Frustrating spins 1 on an 8-site fragment of the triangular lattice

All 8 sites have spin s = 1. H = Σ J Sᵢ·Sⱼ over 12 bonds:
J = 3 on 1–2, 1–4, 2–6, 4–5
J = 2 on 2–5, 3–4, 3–7, 4–8, 7–8
J = x on 1–5, 3–8, 5–6
As x rises from 0, bound the first point x* at which the ground state's total spin changes.

Bounds are rounded outwards (lower ones down, upper ones up), and the intercepts and slopes of the states' lines are rounded up. Percentages come from the printed bounds.

Write H = A + xB. For x ≤ 0, Lieb–Mattis applies to the sublattices {1,3,5,6,8} and {2,4,7}, of spins 5×1 = 5 and 3×1 = 3, so S = 2. Let E be the lowest energy with S = 2, and F that of the other 8 sectors. Certified diagonalization (<0.1 s) gives, at x = 0:
S | multiplets | energy ≥ | slope ⟨B⟩ ≤
0 | 91 | −24.475 | 2.093
1 | 232 | −26.706 | 2.379
2 | 280 | −28.652 | 2.916
3 | 238 | −25.110 | 2.923
4 | 154 | −19.674 | 2.933
5 | 76 | −12.556 | 2.930
The 3 sectors left out have energy ≥ −3.303.

Split B into solvable pieces, with S(…) summing spins:
  S₅·S(1,6) ≥ −1×(2 + 1) = −3
  S₃·S₈ ≥ −1×(1 + 1) = −2
So B ≥ −3 − 2 = −5. By Weyl, F ≥ −26.706 − 5x while E's state at x = 0 gives E ≤ −28.651 + 2.916x, so x* ≥ 1.945/7.916 ≥ 0.245.

E and F are concave, so they lie above their chords and below their states' lines ⟨A⟩ + x⟨B⟩. The spin holds while one of E's lines is under F's chords, and has changed once one of F's lines is under E's chords. A coarse scan first finds the spin changed at x = 2, so start there.
x = 2: E ≥ −22.967 with line −28.265 + 2.65x, and F ≥ −24.719 (S = 1) with line −24.756 + 0.02x.
  −28.651 + 2.916x minus F's chord is −1.945 at 0 and 1.9 at 2, so x* ≥ 2×1.945/3.845 ≥ 1.01.
  −24.756 + 0.02x minus E's chord is 3.896 at 0 and −1.749 at 2, so x* ≤ 2×3.896/5.645 ≤ 1.39.
x = 1.2: E ≥ −25.187 with line −28.601 + 2.846x, and F ≥ −24.908 (S = 1) with line −25.561 + 0.546x.
  [0, 1.2] is safe: at worst, at 1.2, −25.185 < −24.908.
  −28.601 + 2.846x minus F's chord is −0.2778 at 1.2 and 1.81 at 2, so x* ≥ 1.2 + 0.8×0.2778/2.0878 ≥ 1.306.
  −25.561 + 0.546x minus E's chord is 0.2812 at 1.2 and −1.502 at 2, so x* ≤ 1.2 + 0.8×0.2812/1.7832 ≤ 1.327.
x = 1.34: E ≥ −24.7898 with line −28.5808 + 2.8292x, and F ≥ −24.8416 (S = 1) with line −25.3854 + 0.4059x.
  −28.5808 + 2.8292x minus F's chord is −0.27776 at 1.2 and 0.051928 at 1.34, so x* ≥ 1.2 + 0.14×0.27776/0.329688 ≥ 1.3179.
  −25.3854 + 0.4059x minus E's chord is 0.28868 at 1.2 and −0.051694 at 1.34, so x* ≤ 1.2 + 0.14×0.28868/0.340374 ≤ 1.3188.

So 1.3179 ≤ x* ≤ 1.3188. The width is 0.068% of the lower end, and Weyl's bound reached 19% of that end. To first order in x, S = 1 would cross at (−26.706 + 28.652)/(2.916 − 2.379) ≈ 3.62. Classical spins start to cant near 1.27. Further diagonalization finds a ground state with S = 1 at x = 1.33 and 2; S = 0 at x = 3; S = 1 at x = 4; S = 0, 1 or 2 (tied to rounding) at x = 6, 10 and 20.